Local-energy lower bounds in the M = 0⁻ sector of charges −2, −3, +5 with masses 6, 1, 6 in a plane

Particles 1, 2 and 3 have charges −2, −3, +5 and masses 6, 1, 6, and move in a continuous plane, with 1/r potentials. With ħ = 1,
H = p₁²/12 + p₂²/2 + p₃²/12 − 10/r₁ − 15/r₂ + 6/r₁₂,
where r₁ and r₂ are measured from particle 3 and p₃ = −p₁ − p₂.
The M = 0⁻ sector has angular momentum 0 and odd parity under reflection. It has no s orbitals, so its continuum starts at E∞ = −200/3, the 2p energy of the pair (1, 3), whose reduced mass is 3. Bound the bottom E₁ of its spectrum from below without knowing any higher level, with gaps relative to the binding energy B = E∞ − E₁.

Bounds and the final range are rounded outwards (lower ends down, upper ends up). Gaps come from the printed numbers.

Barta's inequality. Every function of the sector is A times a function of r₁, r₂, r₁₂, with A = x₁y₂ − y₁x₂. Take φ = N exp(−S) with N = A, which needn't be normalizable. Writing ψ = φf gives ⟨H⟩ = ∫ |φ|² Σᵢ|∇ᵢf|²/(2mᵢ) + ⟨Hφ/φ⟩, so E₁ is at least the infimum of the local energy Hφ/φ = V + Σᵢ(ΔᵢS − |∇ᵢS|² + 2∇ᵢS·∇ᵢN/N)/(2mᵢ), as the kinetic energy annihilates N. The poles of the potential V cancel if S's slope in each distance is exactly that pair's reduced mass times its attraction, divided by ½ (in a plane) plus the order of N's zero where that pair meets, here 3 × 10/1.5, (6/7) × 15/1.5 and −(6/7) × 6/1.5. That gives S₀ = 20r₁ + (60/7)r₂ − (24/7)r₁₂ and, with θᵢ the angle at particle i,
Hφ/φ = −2444/21 + (80/7) cos θ₁ + (1440/49) cos θ₂ − (200/7) cos θ₃.
This is least on a straight line, since a stationary triangle would need all three cosines' coefficients to share a strict sign. With particle 1, 2 or 3 in the middle it is −18668/147, −23948/147 or −6908/147, so E₁ ≥ −23948/147. Dropping the repulsion and p₃² gives −550/3, which is worse. From above, 126 Hylleraas terms give E₁ ≤ −84.198, which sets the scale B ≈ 17.53.

Cubic corrections. Take S = S₀ + P/(ℓ² + r₁² + r₂²) with ℓ = 0.3, where the cubic P leaves those slopes unchanged wherever two particles meet. Hφ/φ is concave in P, so the best P solves a convex problem. Its terms were dropped one at a time, always the one least missed on a sample of triangles. The table admits them in the reverse order, and gives the best bound so far:
term added | E₁ ≥ | gap/B
r₁₂² | −23948/147 | 4.5
r₁(r₂² − r₁₂²) | −135.8 | 2.9
r₂³ | −121.9 | 2.2
r₁³ | −117.8 | 1.9
r₂(r₁² − r₁₂²) | −114.4 | 1.7
r₁₂³ | −110 | 1.5
[r₁r₂(r₁ + r₂ − r₁₂) + r₁₂(r₁² + r₂²)/2] | −102 | 1.0
r₁² | −101.3 | 0.98
r₂² | −99.8 | 0.89
r₁₂(r₁² − r₂²) | −99.7 | 0.88
With all the terms, ℓ = 0.05 gives −105.1, ℓ = 0.1 gives −102.8, ℓ = 0.6 gives −101.5 and ℓ = 1 gives −110.4.

Certificates. Clearing denominators turns Hφ/φ − E into a polynomial of degree 11, and its Bernstein coefficients are checked to be nonnegative on boxes of size and shape that cover all triangles, however large. With P's coefficients rounded, which can cost a little,
P = 0.53r₁₂² − 3.5r₁(r₂² − r₁₂²) proves E₁ ≥ −136.9;
P = 1.2r₁₂² − 3.9r₁³ − 3.3r₂³ − 0.9r₁(r₂² − r₁₂²) − 1.5r₂(r₁² − r₁₂²) proves E₁ ≥ −114.6;
P = 1.2r₁² + 0.58r₂² + 0.95r₁₂² − 10r₁³ − 6.4r₂³ − 3.3r₁₂³ − 4.5r₁(r₂² − r₁₂²) − 5.5r₂(r₁² − r₁₂²) + 4.8[r₁r₂(r₁ + r₂ − r₁₂) + r₁₂(r₁² + r₂²)/2] proves E₁ ≥ −100.1. On a few triangles, the local energy of S₀ compares as follows with that for the last P, whose three parts use the unrounded slopes:
r₁, r₂, r₁₂ | Hφ/φ for S₀ | S's three slopes | V | terms linear in S | quadratic term | Hφ/φ
0.1, 0.5, 0.4 | −127 | 19.8, 1.64, 2.63 | −115 | 113 | −72 | −74
0.1, 0.5, 0.6 | −47 | 20.6, 2.57, 1.71 | −120.0 | 112.4 | −77.7 | −85.3
0.2, 0.1, 0.1 | −163 | 15.6, 8.08, −0.536 | −140.00 | 169.44 | −102.68 | −73.24
0.2, 1, 1 | −89 | 20.0, 1.32, 2.18 | −59.0 | 54.4 | −74.7 | −79.3
0.3, 0.4, 0.5 | −86 | 15.2, 4.05, 2.60 | −59 | 39 | −64 | −84
0.4, 0.5, 0.1 | −127 | 15.3, 4.65, −1.38 | 5 | 14 | −62 | −43
0.5, 0.2, 0.4 | −134 | 9.57, 8.89, 2.02 | −80 | 92 | −70 | −58
0.6, 0.8, 1 | −86 | 14.1, 3.94, 2.35 | −29.4 | 16.9 | −56.1 | −68.6

What holds the cubic bound down at ℓ = 0.3. The dual optimum (uncertified) is a distribution over the triangles where Hφ/φ is least. Each row merges nearby triangles and shows the heaviest:
weight | r₁, r₂, r₁₂
58% | 0.143, 0.256, 0.326
17% | ≈ 0, 0.205, 0.205 (flat)
10% | infinitely large, as 1.00 : 1.00 : ≈ 0 (flat)
10% | 0.0769, 0.0769, ≈ 0 (flat)
3% | infinitely large, as 1.00 : ≈ 0 : 1.00 (flat)
2% | 0.154, ≈ 0, 0.154 (flat)
< 1% | all others

Higher degrees. Take S = S₀ + P/(ℓ² + r₁² + r₂²)ⁿ, with P of degree 2n + 1 and ℓ from a coarse scan:
n | coefficients | ℓ | E₁ ≥ | gap/B | seconds
1 | 10 | 0.3 | −99.7 | 0.88 | 0.7
2 | 40 | 0.2 | −85.64 | 0.082 | 5
3 | 98 | 0.1 | −84.407 | 0.012 | 40
So −84.407 ≤ E₁ ≤ −84.198. The binding energy lies between 17.531 and 17.741.